Lattice gas on the garnet lattice, with V₁, V₂ and V₄

The infinite garnet lattice has sites (0,2,−3), (−1,0,−2), (3,0,−2), (0,−2,−1), (2,−3,0), (−2,−1,0), (2,1,0), (−2,3,0), (0,2,1), (−3,0,2), (1,0,2), (0,−2,3), repeated with periods (4,4,4), (4,−4,4) and (−4,4,4), with metric R² = x² + y² + z². Each site has an occupation n = 0 or 1, and H = Σ V nᵢnⱼ, counting each pair once, with couplings labelled by symmetry class.

class | R² | example | pairs per site
1 | 6 | (2,1,0) to (0,2,1) | 2
2 | 14 | (−2,−1,0) to (0,2,1) | 4
4 | 20 | (−2,−1,0) to (2,1,0), ends share no class-1 neighbours | 2

Bound the least energy per site E₀ at each density θ from 0 to 1/2, for (V₁, V₂, V₄) = (6, 2, 1), (10, 1, −1) and (10, 1, 3).

With spatial averages θ = ⟨n⟩ and P = ⟨nᵢnⱼ⟩, the energy per site is E = 2V₁P₁ + 4V₂P₂ + 2V₄P₄. An inequality that holds in every state of a small cluster can be averaged over all the cluster's symmetry images. That makes it a linear constraint on these moments in any configuration, periodic or not. Below, a, b, c, … are the values on a cluster's sites, in order, and brackets give the classes of their pairs. Coexisting domains of two structures attain the chord between their points (θ, E). Kanamori's method proves a chord to be E₀ by writing E minus the chord as a sum of nonnegative terms.

For (6, 2, 1), E = 12P₁ + 8P₂ + 2P₄. A search of periodic cells suggests these structures, with moments (θ, P₁, P₂, P₄):
I: the empty lattice; (0, 0, 0, 0); E = 0
II: particles only where x ≡ 3 mod 4 (12-site cell, space group I-4c2); (1/6, 0, 0, 0); E = 0
III: particles only where x ≡ 1 mod 2 (12-site cell, space group I4₁/acd); (1/3, 0, 0, 1/3); E = 2/3
IV: particles only at (0,−2,−1), (−2,−1,0), (2,5,0), (0,2,1), (0,−2,3), (0,2,5), with periods (4,4,4), (4,−4,4), (−4,4,4) (12-site cell, space group I2₁2₁2₁); (1/2, 1/6, 1/6, 1/3); E = 4

Chord I–II is exact, as E = 12P₁ + 8P₂ + 2P₄ ≥ 0.
On the octahedron a (−1,0,−2), b (0,−2,−1), c (−2,−1,0), d (2,1,0), e (0,2,1), f (1,0,2) [ab, ac, bc, de, df, ef in class 1; ad, ae, bd, bf, ce, cf in 2; af, be, cd in 4], the integer N = a+b+c+d+e+f has ⟨N⟩ = 6θ and ⟨N²⟩ = 6θ + 12P₁ + 12P₂ + 6P₄, so (N−1)(N−2) ≥ 0 gives L₁ = 1 − 6θ + 6P₁ + 6P₂ + 3P₄ ≥ 0.
Chord II–III is exact, as E − (4θ − 2/3) = (2/3)L₁ + 8P₁ + 4P₂ ≥ 0.
On the triangle a (−2,−1,0), b (0,2,1), c (1,0,2) [bc in 1; ab, ac in 2], (a+b+c−1)(a+b+c−2) ≥ 0 gives L₂ = 1 − 3θ + P₁ + 2P₂ ≥ 0.
On (2,1,0), (0,2,1), (1,0,2) [all pairs in class 1], (a+b+c−1)(a+b+c−2) ≥ 0 gives L₃ = 1 − 3θ + 3P₁ ≥ 0.
On the sites of L₁, N = a+b+c+d+e+f has ⟨N⟩ = 6θ and ⟨N²⟩ = 6θ + 12P₁ + 12P₂ + 6P₄, so (N−2)(N−3) ≥ 0 gives L₄ = 1 − 4θ + 2P₁ + 2P₂ + P₄ ≥ 0.
Chord III–IV is exact, as E − (20θ − 6) = 2L₂ + 2L₃ + 2L₄ ≥ 0.

So at chemical potential μ the ground state has θ = 1/6 for 0 < μ < 4 and θ = 1/3 for 4 < μ < 20. A linear program at fixed θ also bounds E₀, starting from the range that the one-site moment leaves each term alone (Fréchet's inequalities). The table gives its bound at the θ of II, III and IV as larger clusters are admitted, and the worst gap there, relative to the 16/9 by which III beats a random arrangement with the same θ, which has E = 22/9.

θ | 1/6 | 1/3 | 1/2 | gap
each term alone (Fréchet) | 0 | 0 | 0 | 225%
plus L on ≤ 3 sites | 0 | 0 | 10/3 | 38%
plus L on ≤ 6 sites | 0 | 2/3 | 4 | 0

For (10, 1, −1), E = 20P₁ + 4P₂ − 2P₄. The candidates are:
I: θ = 0, E = 0
III: θ = 1/3, E = −2/3
V: vacancies only where y ≡ 1 mod 2 (12-site cell, space group I4₁/acd); (2/3, 1/3, 1/3, 2/3); E = 20/3

On (−2,−1,0), (2,1,0) [in class 4], L₅ = ⟨b(1−a)⟩ = θ − P₄ ≥ 0.
Chord I–III is exact, as E + 2θ = 2L₅ + 20P₁ + 4P₂ ≥ 0.
Chord III–V is exact, as E − (22θ − 8) = 2L₂ + 6L₃ + 2L₅ ≥ 0.
So θ = 1/3 for −2 < μ < 22.

For (10, 1, 3), E = 20P₁ + 4P₂ + 6P₄. The candidates are:
I: θ = 0, E = 0
II: θ = 1/6, E = 0
VI: particles only where 3x + y ≡ 5, 7 mod 8 (12-site cell, space group I-42d); (1/3, 0, 1/6, 0); E = 2/3
VII: particles only where 3x + z ≡ 2, 5, 7 mod 8 (12-site cell, space group I-4); (1/2, 1/6, 1/3, 0); E = 14/3

Chord I–II is exact, as E = 20P₁ + 4P₂ + 6P₄ ≥ 0.
Chord II–VI is exact, as E − (4θ − 2/3) = (2/3)L₁ + 16P₁ + 4P₄ ≥ 0.
Chord VI–VII is exact, as E − (24θ − 22/3) = (16/3)L₃ + 2L₄ + 4P₄ ≥ 0.
So θ = 1/6 for 0 < μ < 4 and θ = 1/3 for 4 < μ < 24. At θ = 1/2 the linear program's bound, with Fréchet's inequalities always kept, drops from 14/3 to 2 without L₃ and 4 without L₄. No other single L matters there.

The searches whose results were kept took 0.01 s, with candidate clusters and inequalities already listed.